Building the Kantorovich potential of three electrons on 10 sites of a triangular lattice

A finite lattice model has three electrons, at most two per site. Along two unit vectors at 60°, the sites are A (1,0), B (3,0), C (0,1), D (1,1), E (2,1), F (0,2), G (0,3), H (1,3), J (2,3), K (0,4):

   A   B
  C D E
   F
    G H J
     K

The Coulomb pair energy 120/r is rounded to w = 120, 69, 60, 45, 40, 35, 33 at squared distances r² = 1, 3, 4, 7, 9, 12, 13. A pair on one site has w = 360. The mean occupations are ρ = A 0.4, B 0.2, C 0.4, D 0.2, E 0.2, F 0.4, G 0.4, H 0.2, J 0.2, K 0.4. A plan is a mixture of configurations (lists of occupied sites) with these means, and V is the least mean repulsion of any plan. No quantum state with these occupations has less.

The pair energies are
    A   B   C   D   E   F   G   H   J   K
A 360  60 120 120  69  69  45  40  33  33
B     360  45  69 120  45  40  45  45  33
C         360 120  60 120  60  45  35  40
D             360 120 120  69  60  45  45
E                 360  69  60  69  60  45
F                     360 120  69  45  60
G                         360 120  60 120
H                             360 120 120
J                                 360  69
K                                     360

Given any potential u on the sites, call a configuration's repulsion minus its sum of u its net energy. If c is the lowest of the 210 net energies, averaging gives V ≥ c + Σ u_i ρ_i. Start from the Hartree potential Σ_j w_ij ρ_j, rounded: u = A 315, B 217, C 341, D 320, E 267, F 361, G 352, H 288, J 223, K 308. The lowest is AFK, with c = 162 − 315 − 361 − 308 = −822, so V ≥ −822 + 933.8 = 111.8.

If every lowest configuration has at most k electrons in a set S, but ρ(S) > k, raising u on S by δ gains δ(ρ(S) − k), until a fuller configuration ties. Each step scans many sets for an S with a large gain. It lists the configurations that are lowest, then one that ties with them soonest and its present net energy.
1. S = BDEHJ has ρ = 1 but gets none from AFK. AFH has 1 there, at 178 − 315 − 361 − 288 = −786, so δ = 36. Now u = (315, 253, 341, 356, 303, 361, 352, 324, 259, 308), c = −822, V ≥ 147.8.
2. S = BJ has ρ = 0.4 but gets none from AFH, AFK. BCG has 1 there, at 145 − 253 − 341 − 352 = −801, so δ = 21. Now u = (315, 274, 341, 356, 303, 361, 352, 324, 280, 308), c = −822, V ≥ 156.2.
3. S = BDEHJK has ρ = 1.4 but gets 1 from AFH, AFK, BCG. DGJ has 2 there, at 174 − 356 − 352 − 280 = −814, so δ = 8. Now u = (315, 282, 341, 364, 311, 361, 352, 332, 288, 316), c = −830, V ≥ 159.4.
4. S = CDHK has ρ = 1.2 but gets 1 from AFH, AFK, BCG, DGJ. CDK has 3 there, at 205 − 341 − 364 − 316 = −816, so δ = 14/2 = 7. Now u = (315, 282, 348, 371, 311, 361, 352, 339, 288, 323), c = −837, V ≥ 160.8.

The lowest configurations can now be mixed into ρ, and such a plan attains the bound:
probability | configuration | repulsion | sum of u
0.2 | AFH | 69 + 40 + 69 = 178 | 1015
0.2 | AFK | 69 + 33 + 60 = 162 | 999
0.2 | BCG | 45 + 40 + 60 = 145 | 982
0.2 | CEK | 60 + 40 + 45 = 145 | 982
0.2 | DGJ | 69 + 45 + 60 = 174 | 1011
Hence V = 0.2·178 + 0.2·162 + 0.2·145 + 0.2·145 + 0.2·174 = 160.8, which is 306.12 below the mean field, ½Σ_ij w_ij ρ_i ρ_j = 466.92. Relative to that 306.12, the gap was 16% initially, 4.2% after step 1, 1.5% after step 2 and 0.46% after step 3.

Since c doesn't depend on ρ, the same u is a tangent bound for every other density:
charge moved | tangent bound | exact | an optimal plan
0.2 from D to G | 160.8 − 0.2·19 = 157 | 168 | 0.2 AFK + 0.2 AGH + 0.2 BFK + 0.2 CEG + 0.2 CGJ
0.2 from F to C | 160.8 − 0.2·13 = 158.2 | 162.2 | 0.2 AFH + 0.2 AGJ + 0.2 BCG + 0.2 CDK + 0.2 CEK
0.2 from H to B | 160.8 − 0.2·57 = 149.4 | 155.4 | 0.2 AFJ + 0.2 AFK + 0.2 BCG + 0.2 BDG + 0.2 CEK
0.4 from F to J | 160.8 − 0.4·73 = 131.6 | 143 | 0.4 AGJ + 0.2 BCH + 0.2 CEK + 0.2 DJK